The spin population of C5 in the phenoxyl radical from energy bounds alone

The phenoxyl radical, C₆H₅O, is the planar ring C(O)–CH–CH–CH–CH–CH, numbered 1 to 6 in that order, with O7 on C1. The ring atoms lie on a circle in the yz plane, with z pointing from its centre to C1 and numbers increasing from +z towards +y, and outside bonds are radial. Its bonds, and their symmetric copies, are C1–C2 = 1.45, C2–C3 = 1.38, C3–C4 = 1.41, C1–O7 = 1.25 and C–H = 1.09 Å. Ĥ is the Coulomb Hamiltonian of 7 π electrons (42 more are frozen) in 7 orbitals: π₁² π₂² π₃² π₄¹ of Hartree–Fock (ROHF) in cc-pVDZ, and the 3 virtual π combinations closest to the STO-3G space. Its rounded integrals define a finite-basis problem, not the continuum one. Energies are in mEh, with totals counted from E(ROHF) = −304.957 Eh. The spin-averaged Fock levels are π₁ −541 (31% on C1), π₂ −428 (35% on C4), π₃ −359 (26% each on C3 and C5), π₄ −171 (62% on O7), π₅ 233 (26% each on C2 and C6), π₆ 247 (35% on C4) and π₇ 450 (19% on C1). Percentages are uncertified weights of orbitals on atoms and, below, of vectors in excitations i → a of the ROHF determinant (only the largest are listed).

ψ is the lowest of 404 ²B₁ states (in C₂v), and A is the spin population of C5, n↑ − n↓ on that atom for the largest S_z, averaged over its C₂v images. Operators are projected on these states. Atomic orbitals are the valence STO-3G functions, projected on the active orbitals and Löwdin-orthogonalized. Enclose ⟨A⟩ in ψ from the concavity of the lowest energy of Ĥ + λA, using a sharp floor under the second level and these trial states, found anew at each λ in fixed orbitals: configuration interaction with at most a given number of unpaired electrons, the seniority. Bounds are rounded outwards. Widths are taken from the printed bounds; other table entries, intermediate steps and diagnostics use unrounded values.

As exceptions, the worked example's bounds on ⟨A⟩, its δ and each λ* come from the printed numbers. The Ritz bound U is rounded up, and Temple's L down.

The ROHF value is 0.0021. A's spectrum lies between A₋ = −1 and A₊ = 1. With ψ as a trial state, the lowest ²B₁ level of Ĥ + λA obeys E₀(λ) ≤ E₀(0) + λ⟨A⟩. So ⟨A⟩ is enclosed by a Ritz bound U ≥ E₀(0) and Temple's L = E − σ²/(β − E) ≤ E₀(±λ), where E and σ are a trial state's mean energy and spread. β is the second level (at λ = 0, 48% π₂ → π₄) rounded down, and is proved by an untimed Cholesky factorization after lifting the lowest state. λ is in mEh.

Seniority 5 (390 functions) has U = −86.8. At λ = 500, L = −167.23 − 81.091²/(22 + 167.23) ≈ −202.0, so ⟨A⟩ ≥ (−202.0 + 86.8)/500 ≈ −0.24. At λ = −200, L = −79.58 − 23.924²/(−5 + 79.58) ≈ −87.3, so ⟨A⟩ ≤ (−86.8 + 87.3)/200 ≈ 0.01.
λ | E | σ | β | L | ⟨A⟩
−1000 | −442.0 | 94.2 | −420 | −845.3 | ≤ 0.76
−500 | −166.7 | 65.8 | −139 | −323.3 | ≤ 0.48
−200 | −79.6 | 23.9 | −5 | −87.3 | ≤ 0.01
−100 | −79.4 | 33.4 | 29 | −89.7 | ≤ 0.03
0 | −86.9 | 44.0 | 53 | −100.8 | –
100 | −98.8 | 53.0 | 62 | −116.3 | ≥ −0.30
200 | −113.5 | 60.8 | 61 | −134.7 | ≥ −0.24
500 | −167.2 | 81.1 | 22 | −202.0 | ≥ −0.24
1000 | −273.9 | 112 | −80 | −339.0 | ≥ −0.26

Summed over excited states, the uncertified curvature −E₀″(0) is χ = 2×0.0562²/141 (48% π₂ → π₄) + 2×0.0916²/216 (38% π₁ → π₄) + 2×0.173²/298 (36% π₃ → π₅) + 2×0.0819²/450 (13% π₂ π₃ → π₄ π₅) + … ≈ 0.000432. If the uncertainty δ = U − L(0) = 14.0 and χ stayed constant, ±λ would give a width of 2δ/λ + χλ, which is least, 0.22, at λ* = √(28.0/0.000432) ≈ 250. Of the actual 0.25, rounding aside, about 54% comes from curvature, 42% from the errors of L and the rest from the error of U.

For each trial space, trying round λ in a range set by λ*, the excitation gap and A's spread, and with the width in units of 0.108, the distance from ROHF's 0.002 to the uncertified true −0.106:
trial | dimension | ms each | δ | λ* | best λ tried | lower | upper | width
ROHF | 1 | <0.1 | 1100 | 2300 | 200, −100 | A₋ | A₊ | 19
seniority 1 | 100 | 0.9 | 550 | 1600 | 200, −100 | A₋ | A₊ | 19
seniority 3 | 280 | 6 | 230 | 1000 | 1000, −200 | −0.7 | A₊ | 16
seniority 5 | 390 | 13 | 14 | 250 | 500, −200 | −0.24 | 0.01 | 2.3

The sign of ⟨A⟩ is left open. Of the uncertified shift, −0.108, changes of spin occupation (chiefly π₂ +0.039, π₃ +0.013, π₄ −0.143, π₅ +0.022 and π₆ +0.048) supply 0.022. The other −0.130 is off-diagonal, A_pq times the spin density matrix, with its largest terms from π₃–π₅ (2×0.250×(−0.135) ≈ −0.068), π₂–π₆ (2×0.123×(−0.185) ≈ −0.046) and π₁–π₇ (2×0.118×(−0.0892) ≈ −0.021).